Ranking 4 shapes of H₆⁵⁺

Shape I: Sites 1–6 are fixed in the xy plane at (0,0), (1,1), (1,3), (2,2), (3,1) and (5,1), with x in units of 0.9 and y in units of 0.9√3.
Shape II: Sites 1–6 are fixed in the xy plane at (0,0), (1,1), (2,2), (3,1), (5,1) and (6,0), with x in units of 0.9 and y in units of 0.9√3.
Shape III: Sites 1–6 are fixed in the xy plane at (0,0), (1,1), (3,1), (5,1), (7,1) and (8,2), with x in units of 0.9 and y in units of 0.9√3.
Shape IV: Sites 1–6 are fixed in the xy plane at (0,2), (2,0), (2,2), (3,1), (4,2) and (6,2), with x in units of 0.9 and y in units of 0.9√3.
Each site holds a proton. An electron in ℝ³ has H = −½Δ − Σ Zᵢ/rᵢ in atomic units, Zᵢ being the 6 charges and rᵢ its distances to them. How do I, II, III and IV rank by the ground energy E, and by E + U with the nuclear repulsion U?

Bounds are rounded outwards (lower ones down, upper ones up). Differences and the percentage come from the printed bounds.

First, each one's point group, its repulsion, and the upper bound from an atomic orbital exp(−Zᵢrᵢ) on the best site:
I (C₃h): U = 6/1.8 + 3/√9.72 + 3/3.6 + 3/√22.68 is in [5.758857, 5.758858]. Site 2 feels the potential 3/1.8 + 1/3.12 + 1/3.6 ≈ 2.26, and gives E ≤ −2.63.
II (Cs): U = 6/1.8 + 3/√9.72 + 2/3.6 + 3/√22.68 + 1/5.4 is in [5.666265, 5.666266]. Site 4 feels the potential 3/1.8 + 2/3.12 ≈ 2.31, and gives E ≤ −2.67.
III (C₂h): U = 5/1.8 + 2/√9.72 + 2/3.6 + 2/√22.68 + 1/5.4 + 2/√42.12 + 1/√61.56 is in [5.015599, 5.015600]. Site 3 feels the potential 2/1.8 + 1/3.12 + 1/3.6 + 1/4.76 ≈ 1.92, and gives E ≤ −2.33.
IV (Cs): U = 6/1.8 + 3/√9.72 + 4/3.6 + 1/√22.68 + 1/5.4 is in [5.801860, 5.801861]. Site 4 is as in II.

By Lieb's monotonicity theorem, E can't fall if none of the 15 distances shrinks. No matching of equal nuclei does that for any two of I, II, III and IV.

Write E = −k²/2. Relative to −½Δ + k²/2, each k/rᵢ has the eigenvalue 1/n on the nth shell of Sturmians (hydrogen orbitals with exponent k) about its site. Raising these to 1/(N+1) past shell N can only strengthen the attraction, and dropping them only weaken it, so finite matrices enclose E (Birman–Schwinger). The table has these enclosures, and how many of the 6 pairs they order.
N | I | II | III | IV | by E | by E+U | time
2 | [−3.83, −1.82] | [−3.82, −1.78] | [−3.74, −1.49] | [−3.83, −1.83] | 0 | 0 | 0.1 s
4 | [−3.04, −2.63] | [−2.99, −2.52] | [−2.73, −2.08] | [−3.05, −2.65] | 0 | 0 | 0.2 s
6 | [−2.974, −2.911] | [−2.896, −2.796] | [−2.57, −2.37] | [−2.981, −2.919] | 5 | 3 | 0.3 s
8 | [−2.963, −2.939] | [−2.881, −2.852] | [−2.530, −2.471] | [−2.971, −2.948] | 5 | 5 | 0.7 s
10 | [−2.959, −2.947] | [−2.877, −2.862] | [−2.521, −2.496] | [−2.967, −2.955] | 5 | 5 | 2.8 s

N = 10 leaves open I/IV in E, and I/II in E + U. The ground state is invariant under its point group, and the same shells give a floor ρ under the second invariant level. So an invariant Gaussian trial function with variance σ² has Temple's E ≥ ⟨H⟩ − σ²/(ρ − ⟨H⟩).
I: 164 functions (11 s) give E ≤ ⟨H⟩ ≤ −2.9544854 and σ² ≤ 5.37×10⁻⁵; with ρ = −1.92, E(I) ≥ −2.9544854 − 5.37×10⁻⁵/1.0344854 ≥ −2.954538.
II: 492 functions (32 s) give E ≤ ⟨H⟩ ≤ −2.871542 and σ² ≤ 4.93×10⁻⁵; with ρ = −2.44, E(II) ≥ −2.871542 − 4.93×10⁻⁵/0.431542 ≥ −2.87166.
IV: 492 functions (29 s) give E ≤ ⟨H⟩ ≤ −2.9624875 and σ² ≤ 5.22×10⁻⁵; with ρ = −2.39, E(IV) ≥ −2.9624875 − 5.22×10⁻⁵/0.5724875 ≥ −2.962579.

With the best bounds above, the differences in E are I − IV in [0.00794, 0.00810], II − I in [0.08282, 0.08300] and III − II in [0.350, 0.376]. So IV < I < II < III. The widest enclosure is 5.7% of the least difference between IV and III, 0.4414875. The single orbitals wrongly put II below I. The differences in E + U are II − III in [0.275, 0.301], I − II in [0.00959, 0.00977] and IV − I in [0.03490, 0.03506]. So III < II < I < IV.